The monomer–dimer gas on the square-kagome lattice with two types of bond

The infinite square-kagome lattice has sites A to F in each cell (r₁,r₂). With a bare letter meaning cell 0, the bonds of type 1 are the translates of A–C, A–D, A–F(0,−1), B–C(1,0), B–E, B–F(0,−1), C–D, C–E(−1,0), D–F and E–F; those of type 2 are the translates of A–B and D–E. Dimers cover bonds, no two sharing a site, with activity 2z on type 1 and z on type 2, where z = 1/2. Bound the pressure p = lim (ln Z)/N per site.

Bounds are rounded outwards (lower ones down, upper ones up). Gaps and percentages come from the printed numbers.

By Heilmann–Lieb the matching polynomial's roots are real, with squares x ≤ 4×6 = 24, as a path continues along bonds of total weight at most 6. So p is the mean of g(x) = ½ ln(1 + (1/2)x), whose derivatives alternate in sign. By Godsil, ⟨xᵏ⟩ counts closed walks of length 2k on the tree of self-avoiding paths, each outward step weighted by its activity over z.

From A, B, D or E, the paths of 1, 2, … steps weigh 7, 40, 190, 948, 4592, and the closed walks of 2, 4, … steps 7, 7² + 2×2×6 + 2×5 + 6 = 89, 7³ + 2×7×40 + 2×2×6² + 2×5² + 6² + 190 = 1323, then 21149 and 352735.
From C, the paths of 1, 2, … steps weigh 8, 40, 192, 976, 4800, and the closed walks of 2, 4, … steps 8, 8² + 4×2×5 = 104, 8³ + 2×8×40 + 4×2×5² + 192 = 1544, then 24552 and 407496.
From F, the paths of 1, 2, … steps weigh 8, 40, 208, 1008, 4832, and the closed walks of 2, 4, … steps 8, 8² + 4×2×5 = 104, 8³ + 2×8×40 + 4×2×5² + 208 = 1560, then 25096 and 420728.
With four rings of 3 bonds per cell, of total weight 24, the mean first departs from that on the tree of all non-reversing paths at k = 3: 4270/3 − 6×24/6 = 4198/3.

For k = 0, 1, …, the moments mₖ = ⟨xᵏ⟩ begin 1, 22/3, 94, 4198/3, 22374, 373194, 6401774, 336086486/3. The means of (24 − x)xᵏ begin 50/3, 82, 2570/3, 11210, 163782, 2554882.

A Gauss, Radau or Lobatto rule replaces the spectrum by a few weighted nodes with the same moments up to order K, fixing none, one or both ends of x's range as nodes. The others are the roots of a polynomial that is orthogonal under the weight which vanishes at those ends. The rule integrates a Hermite interpolant of g, whose remainder has one sign, so rules with a node at 0 give lower bounds and the others upper bounds.
K = 1: Lobatto gives (25/36) g(0) + (11/36) g(24), so p ≥ 0.391.
   Gauss gives g(22/3), so p ≤ 0.771.
K = 2: Radau gives (181/423) g(0) + (242/423) g(141/11), so p ≥ 0.572.
   Radau gives 0.8735 g(123/25) + (181/1431) g(24) ≈ 0.5421 + 0.1622, so p ≤ 0.705.
K = 3: Lobatto gives 0.3674 g(0) + 0.579142 g(1285/123) + 0.053456 g(24) ≈ 0 + 0.529436 + 0.068556, so p ≥ 0.597.
   Gauss, from the roots of 181x² − 3195x + 6416, gives 0.6145 g(2.311) + 0.3855 g(15.34) ≈ 0.2360 + 0.4163, so p ≤ 0.653.
K = 4: Radau, from the roots of 802x² − 18303x + 81575, gives 0.2788 g(0) + 0.4446 g(6.073) + 0.27664 g(16.749) ≈ 0 + 0.3102 + 0.3096, so p ≥ 0.619.
   Radau, from the roots of 4249x² − 65580x + 104255, gives 0.5528 g(1.800) + 0.42394 g(13.635) + 0.02326 g(24) ≈ 0.1774 + 0.4359 + 0.0298, so p ≤ 0.644.
K = 5: Lobatto, from the roots of 104255x² − 2152626x + 8236395, gives 0.2533 g(0) + 0.41703 g(5.0722) + 0.31980 g(15.575) + 0.009877 g(24) ≈ 0 + 0.2634 + 0.3475 + 0.0127, so p ≥ 0.623.
   Gauss, from the roots of 68223x³ − 1890490x² + 12826635x − 11822648, gives 0.44049 g(1.0899) + 0.34944 g(9.0480) + 0.21007 g(17.573) ≈ 0.096 + 0.299 + 0.240, so p ≤ 0.635.
K = 6: Radau, from the roots of 1477831x³ − 48304506x² + 445658859x − 1004020656, gives 0.2077 g(0) + 0.34334 g(3.3361) + 0.283100 g(11.2535) + 0.16589 g(18.097) ≈ 0 + 0.16847 + 0.26769 + 0.19139, so p ≥ 0.6275.
   Radau, from the roots of 9388069x³ − 240669114x² + 1464419385x − 1148966124, gives 0.4087 g(0.9182) + 0.338626 g(7.94898) + 0.24849 g(16.768) + 0.004145 g(24) ≈ 0.07721 + 0.27163 + 0.27819 + 0.00532, so p ≤ 0.6324.

Gaps are relative to the last row's midpoint, p ≈ 0.630, and some odd K are skipped.
K | p ≥ | p ≤ | gap/p
6 | 0.6275 | 0.6324 | 0.78%
7 | 0.6282 | 0.6306 | 0.38%
8 | 0.6291 | 0.6302 | 0.17%
10 | 0.62946 | 0.62972 | 0.041%
12 | 0.629541 | 0.629603 | 0.0098%
13 | 0.629550 | 0.629581 | 0.0049%
These rules and 13 exact moments took 0.3 s. The Mayer series begins 11/6 − 47/8 + 2099/72 − 11187/64 ≈ −149.7, with growing terms. Over a range of z, K = 8 gives:
z | p ≥ | p ≤
1/8 | 0.282253 | 0.282260
1/4 | 0.43564 | 0.43577
1/2 | 0.6291 | 0.6302
1 | 0.8563 | 0.8619
2 | 1.108 | 1.127
5 | 1.465 | 1.519

The covered share of the sites is ρ = ⟨zx/(1 + zx)⟩. Its derivatives in x alternate too, and the rules without the top node are Padé approximants. These are the first few.
ρ ≤ 22z/(3 + 22z) ≤ 0.7858
ρ ≥ 242z/(33 + 423z) ≥ 0.4948
ρ ≤ (3982z + 19248z²)/(543 + 9585z + 19248z²) ≤ 0.6705
ρ ≥ (17644z + 176502z²)/(2406 + 54909z + 244725z²) ≥ 0.5815
ρ ≤ (1500906z + 22351894z² + 35467944z³)/(204669 + 5671470z + 38479905z² + 35467944z³) ≤ 0.6302
K = 13 gives 0.61322 ≤ ρ ≤ 0.61348. The Bethe approximation, which ignores rings, gives p ≈ 0.6339, and that lies 0.69% of p above the upper bound.